Effective mass along ∇z from the ground state's density, in a base-centred orthorhombic lattice with space group Amm2

In the infinite continuum, H = −∇² + (∇²√ρ)/√ρ has ground state √ρ, where

ρ = 1 + 0.2 C₁ + 0.15 C₂ + 0.4 C₃
C₁ = cos x
C₂ = cos y cos z
C₃ = cos x cos y sin z

The coordinates are the phases of the reciprocal basis vectors, in which ∇² = ∂x² + 1.5∂y² + 2∂z². For small k along ∇z the lowest band is φ|k|². Bound φ = m/m*, which is also a mean-field condensate's superfluid fraction at this density.

Bounds are rounded outwards (lower ones down, upper ones up). Percentages come from the printed numbers.

For periodic u, the state √ρ exp(iκ(z + u)) has energy κ²J, where J = ⟨ρ|∇(z + u)|²⟩ is a mean over the cell. The best u is exact to order κ², so φ = min J/2. Subdividing the cell proves 0.37 ≤ ρ ≤ 1.63, so φ ≥ 0.37. By Cauchy–Schwarz, any conserved current also gives a lower bound. A uniform one gives φ ≥ 1/⟨1/ρ⟩ ≥ 0.94, and straight streamlines (Leggett) the mean of each line's harmonic mean, φ ≥ 0.97. At fixed z, ρ averages to 1, so no u(z) improves on φ ≤ 1.

Any u has a residual r = ∇·ρ∇(z + u), and correcting it would lower J by exactly ⟨r (−∇·ρ∇)⁻¹ r⟩. Replacing ρ there by its extremes puts the minimum between J − R/0.37 and J − R/1.63, where R = ⟨r (−∇²)⁻¹ r⟩. These 13 waves are needed, with −∇²f = tf:

wave | t | mean square
f₁ = cos y sin z | 3.5 | 1/4
f₂ = cos x cos y cos z | 4.5 | 1/8
f₃ = cos x | 1 | 1/2
f₄ = cos y cos z | 3.5 | 1/4
f₅ = cos x cos y sin z | 4.5 | 1/8
f₆ = cos x cos 2y | 7 | 1/4
f₇ = cos 2x cos y cos z | 7.5 | 1/8
f₈ = sin 2z | 8 | 1/2
f₉ = cos x cos 2z | 9 | 1/4
f₁₀ = cos 2x sin 2z | 12 | 1/4
f₁₁ = cos 2y sin 2z | 14 | 1/4
f₁₂ = cos x cos 2y cos 2z | 15 | 1/8
f₁₃ = cos 2x cos 2y sin 2z | 18 | 1/8

∇z·∇C₁ = 0, ∇z·∇C₂ = −2 f₁ and ∇z·∇C₃ = 2 f₂. So u = 0 has r = −0.3 f₁ + 0.8 f₂ and R = 0.3²×(1/4)/3.5 + 0.8²×(1/8)/4.5 ≈ 0.024206, giving 0.967 ≤ φ ≤ 0.993, which gains nothing from below. Next vary u in f₁ and f₂.

−∇·(C₁∇f₁) = (7/2) f₅
−∇·(C₂∇f₁) = f₈ + (7/4) f₁₁
−∇·(C₃∇f₁) = (3/4) f₆ − f₉ − (7/4) f₁₂
−∇·(C₁∇f₂) = (7/4) f₄ + (11/4) f₇
−∇·(C₂∇f₂) = (1/4) f₃ + f₆ + (5/4) f₉ + 2 f₁₂
−∇·(C₃∇f₂) = (1/2) f₈ + (3/4) f₁₀ + (7/8) f₁₁ + (9/8) f₁₃

With coefficients c₁ and c₂, J = 2 + 0.15 c₁ − 0.2 c₂ + 0.875 c₁² + 0.5625 c₂². Near its minimum, u = −0.09 f₁ + 0.18 f₂ has J ≈ 1.97581 and
r = 0.015 f₁ − 0.01 f₂ − 0.00675 f₃ − 0.063 f₄ + 0.063 f₅ − 0.099 f₇ − 0.0225 f₈ − 0.06975 f₉ − 0.054 f₁₀ − 0.039375 f₁₁ − 0.117 f₁₂ − 0.081 f₁₃.
Then R ≈ 0.00101 (its largest parts being 28% from f₄, 16% from f₇ and 13% from f₉), so 0.9865 ≤ φ ≤ 0.9876. The best u has the symmetry of ∇z·∇ρ, and all such waves up to a cutoff give:

symmetrized waves in u | J/2 ≤ | φ ≥ | φ ≤ | width/(1 − φ) | time
6 with t ≤ 4.5 | 0.98770 | 0.98690 | 0.98752 | 4.9% | 19 ms
15 with t ≤ 9 | 0.98752 | 0.98714 | 0.98744 | 2.4% | 4 ms
40 with t ≤ 19.5 | 0.987368 | 0.987349 | 0.987364 | 0.12% | 1 ms
90 with t ≤ 38 | 0.98735945 | 0.98735841 | 0.98735922 | 0.0064% | 16 ms
207 with t ≤ 67.5 | 0.98735897 | 0.98735895 | 0.98735897 | 0.00016% | 18 ms

So 1.01280287 ≤ m*/m ≤ 1.01280290. Second order in ρ − 1 gives 1 − 0.024206/2, which is provably too high, by about 4.3% of 1 − φ. Along ∇x, φ lies in [0.9748, 0.9749], so that direction is heavier. Along ∇y, φ lies in [0.9905, 0.9906], so that direction is lighter.

Changing the modulation gives:

ρ | second order | certified φ
1 + 0.1 C₁ + 0.075 C₂ + 0.2 C₃ | 0.9970 | [0.9969, 0.9970]
1 + 0.15 C₂ + 0.4 C₃ | 0.9879 | [0.9876, 0.9877]
1 + 0.2 C₁ + 0.4 C₃ | 0.9911 | [0.9907, 0.9908]
1 + 0.2 C₁ + 0.15 C₂ | 0.9968 | [0.9967, 0.9968]